Contact forces on a line: energy bounds for AAB, AAC and AABC with masses 3 : 2 : 6

Particles on a continuous line, at zero total momentum, have H = Σpᵢ²/2mᵢ − Σgᵢⱼ δ(xᵢ − xⱼ), with ħ = 1, masses m_A = 3, m_B = 2 and m_C = 6, and couplings g_AA = 1, g_AB = 4, g_AC = 4 and g_BC = −1. Like particles are bosons. Bound the bottom E of the spectrum of AAB, AAC and AABC, and test its stability.

Bounds given as decimals are rounded outwards (lower ones down, upper ones up), and decimal values of ε down. Percentages come from the printed numbers.

Pairs. If the kinetic energy is shared out as Σaᵢⱼpᵢⱼ², with pᵢⱼ conjugate to xᵢ − xⱼ, each attractive pair contributes at least −g²/4a. With μ the reduced mass, the naive a = 1/[2μ(N − 1)], for N particles, drops the pairs' overall motion, and Hall and Post's a = (mᵢ + mⱼ)/(2μΣm) does not. Their optimized version also mixes spectators' momenta into each pᵢⱼ (particles are numbered alphabetically). Percentages are gaps to the best upper bound, relative to its size.
For AAB, the attractive pairs AA and AB get a = (1/6, 5/24) and E ≥ −3/2 + 2 × (−96/5) = −399/10 (65%), or a = (1/4, 25/96) and E ≥ −1 + 2 × (−384/25) = −793/25 (32%). With p₁₂ = (p₁ − p₂)/2 and p₁₃ = (p₁ − p₃)/2 − (1/10)p₂, the shares can be a = (0.08843, 0.3401), rounded down, and E ≥ −26.35 (9.3%).
For AAC, the attractive pairs AA and AC get a = (1/6, 1/8) and E ≥ −3/2 + 2 × (−32) = −131/2 (75%), or a = (1/6, 3/16) and E ≥ −3/2 + 2 × (−64/3) = −265/6 (18%). With p₁₂ = (p₁ − p₂)/2 and p₁₃ = (p₁ − p₃)/2 − (3/11)p₂, the shares can be a = (0.06904, 0.2213), rounded down, and E ≥ −39.78 (6.2%).
For AABC, the attractive pairs AA, AB and AC get a = (1/9, 5/36, 1/12) and E ≥ −9/4 + 2 × (−144/5) + 2 × (−48) = −3117/20 (147%), or a = (1/7, 25/168, 9/56) and E ≥ −7/4 + 2 × (−672/25) + 2 × (−224/9) ≥ −105.29 (67%). With p₁₂ = (p₁ − p₂)/2, p₁₃ = (p₁ − p₃)/2 + (16/173)p₂ + (34/173)p₄ and p₁₄ = (p₁ − p₄)/2 − (41/200)p₂ − (1/40)p₃, the shares can be a = (0.057450, 0.25379, 0.19273), rounded down, and E ≥ −77.39 (23%).

Orderings. Cut space into the orderings of the particles, and split each contact's g into shares y and y′ for the two orderings that meet there. In one ordering, give the particles numbers u that step up by y from left to right. Completing the squares |∂ᵢΨ + 2mᵢuᵢΨ|², with Σmu shifted to 0, absorbs those shares and leaves the energy ε = −2[Σmu² − (Σmu)²/Σm], so E ≥ min ε. One choice is y = g/2. Another is Barta's, 2mᵢuᵢ = −∂ᵢ ln ψ for ψ = exp(−Σκᵢⱼ|xᵢ − xⱼ|) with κ = μg, and then ε is ψ's local energy. Mirror images are counted together.
For AAB, κ = 3/2 (AA) and 24/5 (AB).
ordering | ε for y = g/2 | 2mu from ψ | its ε
AAB | −255/16 | −63/10, −33/10, 48/5 | −31.47
ABA | −48 | −63/10, 0, 63/10 | −13.23
Halving is limited by ABA, where u = (0, 2, 4) and E ≥ −2[56 − 16²/8] = −48 (99%). Barta's choice is limited by AAB, and gives E ≥ −31.47 (31%).
For AAC, κ = 3/2 (AA) and 8 (AC).
ordering | ε for y = g/2 | 2mu from ψ | its ε
AAC | −249/8 | −19/2, −13/2, 16 | −521/12
ACA | −48 | −19/2, 0, 19/2 | −361/12
Halving is limited by ACA, where u = (0, 2, 4) and E ≥ −2[72 − 24²/12] = −48 (28%). Barta's choice is limited by AAC, and gives E ≥ −521/12 (16%).
For AABC, κ = 3/2 (AA), 24/5 (AB), 8 (AC) and −3/2 (BC).
ordering | ε for y = g/2 | 2mu from ψ | its ε
AABC | −717/28 | −143/10, −113/10, 111/10, 29/2 | −103.69
AACB | −909/28 | −143/10, −113/10, 35/2, 81/10 | −97.29
ABAC | −1104/7 | −143/10, 3/2, −17/10, 29/2 | −52.65
ABCA | −1053/28 | −143/10, 3/2, −3/2, 143/10 | −68.92
ACAB | −720/7 | −143/10, 3/2, 47/10, 81/10 | −54.36
BAAC | −1965/28 | −81/10, −47/10, −17/10, 29/2 | −38.09
Halving is limited by ABAC, where u = (0, 2, 4, 6) and E ≥ −2[272 − 52²/14] = −1104/7 (150%). Barta's choice is limited by AABC, and gives E ≥ −103.69 (64%).

Best shares. Maximizing min ε, with y + y′ ≥ g at each contact, is a convex problem, whose solution is rounded here. The last column compares its multipliers with the orderings' probabilities in the best one-term trial state, each rounded so that they add up to 1. For AAB:
ordering | y | ε | probability
AAB | 0.5, 2.57 | −24.61 | 0.670 / 0.611
ABA | 1.43, 1.43 | −24.54 | 0.330 / 0.389
So E ≥ −24.61, and with six decimals in y, E ≥ −24.59 (2.0%, 0.05 s).
For AAC:
ordering | y | ε | probability
AAC | 0.5, 2.23 | −37.66 | 0.588 / 0.569
ACA | 1.77, 1.77 | −37.60 | 0.412 / 0.431
So E ≥ −37.66, and with six decimals in y, E ≥ −37.63 (0.43%, 0.01 s).
For AABC:
ordering | y | ε | probability
AABC | 0.5, 3.69, −1.4 | −63.91 | 0.110 / 0.083
AACB | 0.5, 2.68, 0.4 | −64.19 | 0.185 / 0.146
ABAC | 2.08, 0.31, 1.58 | −64.21 | 0.130 / 0.142
ABCA | 2.67, −0.5, 2.42 | −63.96 | 0.165 / 0.162
ACAB | 2.11, 1.32, 1.33 | −64.04 | 0.233 / 0.249
BAAC | 1.92, 0.5, 1.89 | −64.22 | 0.177 / 0.218
So E ≥ −64.22, and with six decimals in y, E ≥ −64.09 (1.6%, 0.03 s).

Upper bounds. The state exp(−Σ c × gap between neighbours) is continuous if each rate c depends only on the two groups that the gap separates, and an ordering then has weight Π1/c, as does its mirror image.
For AAB, ψ has c = 63/10 (A|AB) and 48/5 (B|AA), and the weighted mean of its unrounded ε gives E ≤ −23.58. Rates (7, 8.9) give −23.99, and a sum of six such terms gives −24.11 (0.4 s).
For AAC, ψ has c = 19/2 (A|AC) and 16 (C|AA), and the weighted mean of its ε gives E ≤ −1045/28. Rates (9.9, 15) give −37.39, and a sum of six such terms gives −37.47 (0.1 s).
For AABC, ψ has c = 143/10 (A|ABC), 81/10 (B|AAC), 29/2 (C|AAB), 128/5 (AA|BC) and 64/5 (AB|AC), and the weighted mean of its unrounded ε gives E ≤ −61.16. Rates (14, 9.1, 16, 24, 14) give −62.39, and a sum of six such terms gives −63.06 (2.4 s).

Result. The same method bounds the fragments, whose energies are the break-up thresholds. For AAB, −24.59 ≤ E ≤ −24.11. The thresholds obey E(AB) ≥ −48/5 and E(AA) ≥ −3/4, so AAB is stable by at least 14. For AAC, −37.63 ≤ E ≤ −37.47. The thresholds obey E(AC) ≥ −16 and E(AA) ≥ −3/4, so AAC is stable by at least 21. For AABC, −64.09 ≤ E ≤ −63.06. The thresholds obey E(AAC) ≥ −37.63, E(AC) + E(AB) ≥ −25.60, E(ABC) ≥ −24.79 and E(AAB) ≥ −24.59, and the rest are no lower than the last, so AABC is stable by at least 25.